Sharing out the kinetic energy in H₆⁵⁺ as a piece of the triangular lattice

Nuclei 1–6, each of charge 1, are fixed in the xy plane at (0,2), (1,1), (3,1), (4,0), (4,2) and (6,2), with x in units of 0.6 and y in units of 0.6√3. An electron in ℝ³, at distances r₁, …, r₆ from them, has H = −½Δ − 1/r₁ − … − 1/r₆ in atomic units. How well do fragments of fewer than 6 nuclei bound its ground energy E from below?

Bounds are rounded outwards (lower ones down, upper ones up). Gaps, and the percentages of them closed, come from the printed bounds.

The point group is Cs, and no two sites are equivalent. The distances are
site | to 1 | to 2 | to 3 | to 4 | to 5 | to 6
1 | 0 | 1.2 | 2.08 | 3.17 | 2.4 | 3.6
2 | 1.2 | 0 | 1.2 | 2.08 | 2.08 | 3.17
3 | 2.08 | 1.2 | 0 | 1.2 | 1.2 | 2.08
4 | 3.17 | 2.08 | 1.2 | 0 | 2.08 | 2.4
5 | 2.4 | 2.08 | 1.2 | 2.08 | 0 | 1.2
6 | 3.6 | 3.17 | 2.08 | 2.4 | 1.2 | 0

If H is an average of Hamiltonians with charges on fewer sites, E is at least the average of their ground energies, since H's ground state is a trial state for each of these fragments. Single atoms do best with charge 6 each and the weights 1/6, 1/6, 1/6, 1/6, 1/6 and 1/6, which gives E ≥ −18. For more sites, a search with linear programs picks weights, and charges in steps of 0.5. Beyond pairs it skips some sets of sites, favouring the most spread out. Pairs are certified in spheroidal coordinates, larger fragments by Birman–Schwinger.

With nearest-neighbour pairs:
−½Δ − 3/r₁ − 3/r₂ (sites 1.2 apart) ≥ −7.520, weight 1/3
−½Δ − 3/r₃ − 3/r₄ (sites 1.2 apart) ≥ −7.520, weight 1/3
−½Δ − 3/r₅ − 3/r₆ (sites 1.2 apart) ≥ −7.520, weight 1/3
The charges add up: (1/3)(3) = 1 on {1}; (1/3)(3) = 1 on {2}; (1/3)(3) = 1 on {3}; (1/3)(3) = 1 on {4}; (1/3)(3) = 1 on {5}; (1/3)(3) = 1 on {6}. So E ≥ −(1/3)(7.520) − (1/3)(7.520) − (1/3)(7.520) ≥ −7.520.

With all pairs:
−½Δ − 3/r₁ − 3/r₄ (sites 3.17 apart) ≥ −5.453, weight 1/3
−½Δ − 3/r₂ − 3/r₅ (sites 2.08 apart) ≥ −6.034, weight 1/3
−½Δ − 3/r₃ − 3/r₆ (sites 2.08 apart) ≥ −6.034, weight 1/3
The charges add up: (1/3)(3) = 1 on {1}; (1/3)(3) = 1 on {2}; (1/3)(3) = 1 on {3}; (1/3)(3) = 1 on {4}; (1/3)(3) = 1 on {5}; (1/3)(3) = 1 on {6}. So E ≥ −(1/3)(5.453) − (1/3)(6.034) − (1/3)(6.034) ≥ −5.841.

With triples:
−½Δ − 2/r₁ − 2/r₃ − 2/r₆ (sites 2.08, 3.6, 2.08 apart) ≥ −4.019, weight 1/2
−½Δ − 2/r₂ − 2/r₄ − 2/r₅ (sites 2.08, 2.08, 2.08 apart) ≥ −4.286, weight 1/2
The charges add up: (1/2)(2) = 1 on {1}; (1/2)(2) = 1 on {2}; (1/2)(2) = 1 on {3}; (1/2)(2) = 1 on {4}; (1/2)(2) = 1 on {5}; (1/2)(2) = 1 on {6}. So E ≥ −(1/2)(4.019) − (1/2)(4.286) ≥ −4.153.

With quadruples:
−½Δ − 1.5/r₁ − 1/r₂ − 2/r₃ − 2/r₆ (sites 1.2, 2.08, 3.6, 1.2, 3.17, 2.08 apart) ≥ −4.613, weight 5/27
−½Δ − 0.5/r₁ − 2/r₂ − 2/r₄ − 2/r₅ (sites 1.2, 3.17, 2.4, 2.08, 2.08, 2.08 apart) ≥ −4.568, weight 5/27
−½Δ − 1.5/r₁ − 1.5/r₃ − 1/r₄ − 1.5/r₆ (sites 2.08, 3.17, 3.6, 1.2, 2.08, 2.4 apart) ≥ −3.419, weight 5/27
−½Δ − 1.5/r₁ − 1.5/r₃ − 1/r₅ − 1/r₆ (sites 2.08, 2.4, 3.6, 1.2, 2.08, 1.2 apart) ≥ −3.322, weight 5/27
−½Δ − 2/r₁ − 2/r₃ − 1/r₅ − 1.5/r₆ ≥ −4.667, weight 1/27
−½Δ − 2/r₂ − 2/r₄ − 2/r₅ (sites 2.08, 2.08, 2.08 apart) ≥ −4.286, weight 4/27
−½Δ − 2/r₂ − 2/r₄ − 1.5/r₅ − 1.5/r₆ (sites 2.08, 2.08, 3.17, 2.08, 2.4, 1.2 apart) ≥ −4.637, weight 2/27
The charges add up: (5/27)(1.5) + (5/27)(0.5) + (5/27)(1.5) + (5/27)(1.5) + (1/27)(2) = 1 on {1}; (5/27)(1) + (5/27)(2) + (4/27)(2) + (2/27)(2) = 1 on {2}; (5/27)(2) + (5/27)(1.5) + (5/27)(1.5) + (1/27)(2) = 1 on {3}; (5/27)(2) + (5/27)(1) + (4/27)(2) + (2/27)(2) = 1 on {4}; (5/27)(2) + (5/27)(1) + (1/27)(1) + (4/27)(2) + (2/27)(1.5) = 1 on {5}; (5/27)(2) + (5/27)(1.5) + (5/27)(1) + (1/27)(1.5) + (2/27)(1.5) = 1 on {6}. So E ≥ −(5/27)(4.613) − (5/27)(4.568) − (5/27)(3.419) − (5/27)(3.322) − (1/27)(4.667) − (4/27)(4.286) − (2/27)(4.637) ≥ −4.100.

All 6 nuclei together, with 9 Sturmian shells each, give −3.817 ≤ E ≤ −3.806 in 1.9 s. Gaps are measured from −3.806.
fragments | site sets tried | lower | gap/(−E) | previous gap closed | added time
atoms | 6 | −18 | 373% | – | –
nearest-neighbour pairs | 5 | −7.520 | 98% | 74% | 0.2 s
all pairs | 15 | −5.841 | 53% | 45% | 0.4 s
triples | 9 | −4.153 | 9.1% | 83% | 13 s
quadruples | 7 | −4.100 | 7.7% | 15% | 43 s

By weight, the chosen pairs are 2.44 apart, against 2.08 over all 15 pairs. Searching again without one pair takes −5.841 to −5.841 for {1,4}, −5.841 for {2,5} and −5.841 for {3,6}. The pair bound lets each fragment choose its own state, with these uncertified moments:
state | ⟨−½Δ⟩ | ⟨1/r⟩ at 1 | ⟨1/r⟩ at 2 | ⟨1/r⟩ at 3 | ⟨1/r⟩ at 4 | ⟨1/r⟩ at 5 | ⟨1/r⟩ at 6
{1,4}, charges 3, 3 | 4.46 | 1.65 | – | – | 1.65 | – | –
{2,5}, charges 3, 3 | 4.17 | – | 1.70 | – | – | 1.70 | –
{3,6}, charges 3, 3 | 4.17 | – | – | 1.70 | – | – | 1.70
all 6 | 1.0 | 0.531 | 0.841 | 1.29 | 0.718 | 0.923 | 0.537
On average they pay 4.27 of kinetic energy for 10.1 of attraction, where the real state pays 1.0 for 4.8.

The nuclei repel by at least 8.313, so the −7.520 from nearest-neighbour pairs, unlike the atoms' bound, puts this geometry above −0.5, the energy of hydrogen and 5 distant bare nuclei.